Is the CCSD density matrix that of any state? Dioxygen difluoride (FOOF) with O1–F1 at 2.1 Å, (6e, 6o)

The model geometry is C2, with these bond lengths in Å: O1–F1, O2–F2 1.47; O1–O2 1.24. Angle: F1–O1–O2 109°. Dihedral: F1–O1–O2–F2 −87°. From there O1–F1 is set to 2.1 Å, the pieces moving rigidly. H is the Coulomb Hamiltonian of 6 electrons in the 6 natural orbitals of a singlet CASSCF/cc-pVDZ solution, with 14 inner orbitals kept full. This finite model is defined by its integrals in double precision, and its lower bounds say nothing about the continuum.

Orbitals (main atomic weights):
1: σ(O1–O2); O1 2p 49%, O2 2p 48%
2: σ(O2–F2); F2 2p 55%, O2 2p 41%
3: σ(O1–F1); F1 2p 53%, O1 2p 40%
4: σ*(O1–F1); F1 2p 47%, O1 2p 45%
5: σ*(O2–F2); O2 2p 46%, F2 2p 40%
6: σ*(O1–O2); O1 2p 40%, O2 2p 36%

The determinant Φ with occupations |222000⟩ lies at −348.0944 hartree. E is H's lowest singlet eigenvalue, in millihartree (mEh) from there, and −E will be called the correlation energy. Which positivity conditions do the CCSD moments break, and does that take the CCSD energy below E?

Energy bounds are rounded outwards (lower ones down, upper ones up), and the Hartree–Fock, MP2, CCSD and CCSD(T) energies towards E. The bounds' gaps, and the percentages that follow, come from the printed numbers.

⟨H⟩ is linear in the one- and two-electron density matrices (the moments), so its minimum under conditions that every state obeys is a lower bound, here certified in interval arithmetic. The minimizing moments are called the optimum. With annihilators a, occupations n = a†a and their total N, ⟨B†B⟩ ≥ 0 for any linear combination B of monomials aa (D), a†a† (Q) or a†a (G). For aaa (T1) or a†aa (T2), the three-electron terms cancel in ⟨B†B + BB†⟩ ≥ 0. The moments are spin-invariant, and obey the sum rules ⟨X(N − 6)⟩ = ⟨XS_z⟩ = 0 for X = 1 or a†a.

Full CI (175 singlet functions) gives a state Ψ with the leading weights |222000⟩ 0.654, |220200⟩ 0.272, |202020⟩ 0.040, |200220⟩ 0.016, |022002⟩ 0.0086, |020202⟩ 0.0036. Ψ proves E ≤ −289.612 and is numerically exact, so a lower bound's gap to that is its own slack. MP2, CCSD (iterated from the CISD amplitudes) and CCSD(T) are floating-point values for the same H, on the restricted Hartree–Fock solution that Φ relaxes to. Its HOMO–LUMO gap is 0.38 hartree. In mEh from Φ, it lies at −4.471, MP2 at −183.842, CCSD at −289.035 and CCSD(T) at −289.991.

The CCSD moments are symmetrized matrix elements between its left (Λ) and right states. They obey the sum rules and give its energy, but since the two states differ, squares need not be positive. Like the optima, they are uncertified. In this selection, n with no arrow counts both spins.
rounded mean of | Ψ | CCSD | DQG+T1+T2 | DQG
n₁ | 1.970 | 1.970 | 1.969 | 1.966
n₂ | 1.883 | 1.883 | 1.883 | 1.879
n₃ | 1.412 | 1.411 | 1.413 | 1.417
n₄ | 0.588 | 0.589 | 0.587 | 0.583
n₅ | 0.118 | 0.118 | 0.118 | 0.121
n₆ | 0.030 | 0.030 | 0.030 | 0.033
a†₄↑a†₄↓a₃↓a₃↑ | −0.455 | −0.455 | −0.454 | −0.453
a†₅↑a†₅↓a₂↓a₂↑ | −0.231 | −0.232 | −0.231 | −0.234
a†₆↑a†₆↓a₁↓a₁↑ | −0.113 | −0.113 | −0.113 | −0.117

An eigenvalue is the least value of a condition's mean square over B with coefficients of norm 1. For the CCSD moments:
condition | eigenvalue | its operator B
D | −0.00026 | 0.70 a₅↓a₄↑ − 0.70 a₅↑a₄↓ + …
Q | −0.00027 | 0.67 a†₂↑a†₃↓ − 0.67 a†₂↓a†₃↑ + 0.18 a†₂↑a†₂↓ + 0.14 a†₃↑a†₃↓ + 0.10 a†₁↑a†₃↓ + …
G | −0.0016 | 0.43 a†₂↑a₅↑ + 0.43 a†₂↓a₅↓ − 0.40 a†₃↑a₄↑ − 0.40 a†₃↓a₄↓ + 0.28 a†₁↑a₆↑ + …
T1 | −0.00006 | 0.60 a₅↑a₄↑a₃↓ − 0.49 a₅↑a₄↓a₃↑ + 0.44 a₆↑a₄↑a₃↓ − 0.39 a₆↑a₄↓a₃↑ − 0.11 a₅↓a₄↑a₃↑ + …
T2 | −0.011 | 0.58 a†₃↓a₄↓a₄↑ − 0.47 n₄↑a₃↑ − 0.47 n₄↓a₃↑ + 0.34 n₃↓a₃↑ − 0.16 n₅↓a₃↑ + …

CCSD violates D, for example on orbitals 4 [σ*(O1–F1)] and 5 [σ*(O2–F2)]. For B = a₅↑a₄↑, B†B = n₄↑n₅↑ has the mean 0.01715 in Ψ, but −0.00014 in CCSD.

CCSD violates Q, for example on orbitals 2 [σ(O2–F2)] and 3 [σ(O1–F1)]. For B = a†₂↑a†₃↑, B†B = (1−n₂↑)(1−n₃↑) = 1 − n₂↑ − n₃↑ + n₂↑n₃↑ has the mean 0.01709 in Ψ, but −0.00014 in CCSD.

CCSD violates G, for example on orbitals 2 [σ(O2–F2)], 3 [σ(O1–F1)], 4 [σ*(O1–F1)] and 5 [σ*(O2–F2)]. Take B₁ = a†₅↓a₃↓ and B₂ = a†₂↑a₄↑.
rounded mean of | Ψ | CCSD
B₁†B₁ = n₃↓(1−n₅↓) = n₃↓ − n₃↓n₅↓ | 0.66456 | 0.64672
B₂†B₂ = (1−n₂↑)n₄↑ = n₄↑ − n₂↑n₄↑ | 0.01720 | 0.00005
B₁†B₂ = a†₃↓a₅↓a†₂↑a₄↑ = a†₂↑a†₃↓a₅↓a₄↑ | −0.00974 | −0.01274
In the last column the cross term's size exceeds the Cauchy–Schwarz limit √(0.64672×0.00005) = 0.00569. For B = B₁ + 33B₂, ⟨B†B⟩ = 0.64672 + 1089×0.00005 − 66×0.01274 = −0.13967, against 18.75252 in Ψ.

CCSD violates T2, for example on orbitals 2 [σ(O2–F2)], 3 [σ(O1–F1)] and 4 [σ*(O1–F1)]. Take B₁ = a†₄↓a₃↓a₃↑, B₂ = n₂↑a₄↑ and B₃ = n₄↓a₄↑, with {B₁†, B₂} = 0 (braces are anticommutators).
rounded mean of | Ψ | CCSD
{B₁†, B₁} = n₃↑n₃↓(1−n₄↓) + (1−n₃↑)(1−n₃↓)n₄↓ = n₄↓ + n₃↑n₃↓ − n₃↑n₄↓ − n₃↓n₄↓ | 0.9986 | 0.9986
{B₂†, B₂} = n₂↑n₄↑ + n₂↑(1−n₄↑) | 0.9415 | 0.9414
{B₃†, B₃} = n₄↑n₄↓ + (1−n₄↑)n₄↓ | 0.2939 | 0.2945
{B₁†, B₃} = a†₃↑a†₃↓a₄↓a†₄↓a₄↓a₄↑ = a†₃↑a†₃↓a₄↓a₄↑ | −0.4547 | −0.4551
{B₂†, B₃} = n₂↑n₄↑n₄↓ + n₂↑(1−n₄↑)n₄↓ = n₂↑n₄↓ | 0.2767 | 0.2945
For B = 3B₁ − 2B₂ + 7B₃, the last column gives ⟨B†B + BB†⟩ = 9×0.9986 + 4×0.9414 + 49×0.2945 − 42×0.4551 − 28×0.2945 = −0.1767, against 0.3095 in Ψ.

The lower bounds L are:
conditions | L | gap over −E | seconds
DQ | −756.798 | 161% | 0.2
DQG | −294.628 | 1.7% | 0.4
DQG+T1 | −291.285 | 0.58% | 0.6
DQG+T1+T2 | −289.827 | 0.074% | 3.1
Each comes with an identity ⟨H⟩ − L = a sum of squares, which holds for any moments that obey the sum rules. Split by condition, the certificates found give, in mEh:
certificate | moments | D | Q | G | T1 | T2 | rounding | ⟨H⟩ − L
DQ | Ψ | 211.077 | 256.108 | – | – | – | 0.001 | 467.186
DQ | CCSD | 211.071 | 256.691 | – | – | – | 0.001 | 467.763
DQG | Ψ | 0.643 | 0.465 | 3.908 | – | – | 0.000 | 5.016
DQG | CCSD | 0.481 | 0.248 | 4.864 | – | – | 0.000 | 5.593
DQG+T1 | Ψ | 0.143 | 0.195 | 0.841 | 0.493 | – | 0.001 | 1.673
DQG+T1 | CCSD | 0.011 | 0.001 | 1.790 | 0.448 | – | 0.000 | 2.250
DQG+T1+T2 | Ψ | 0.000 | 0.000 | 0.130 | 0.001 | 0.082 | 0.002 | 0.215
DQG+T1+T2 | CCSD | 0.003 | 0.003 | 0.377 | 0.005 | 0.402 | 0.002 | 0.792

CCSD is at least 0.577 mEh above E (about 0.20% of −E), although no state has its moments. Only DQG+T1+T2 shows that CCSD(T) is below E, and puts it at least 0.164 mEh below (about 0.057% of −E). MP2 is at least 105.770 mEh above E (about 37% of −E).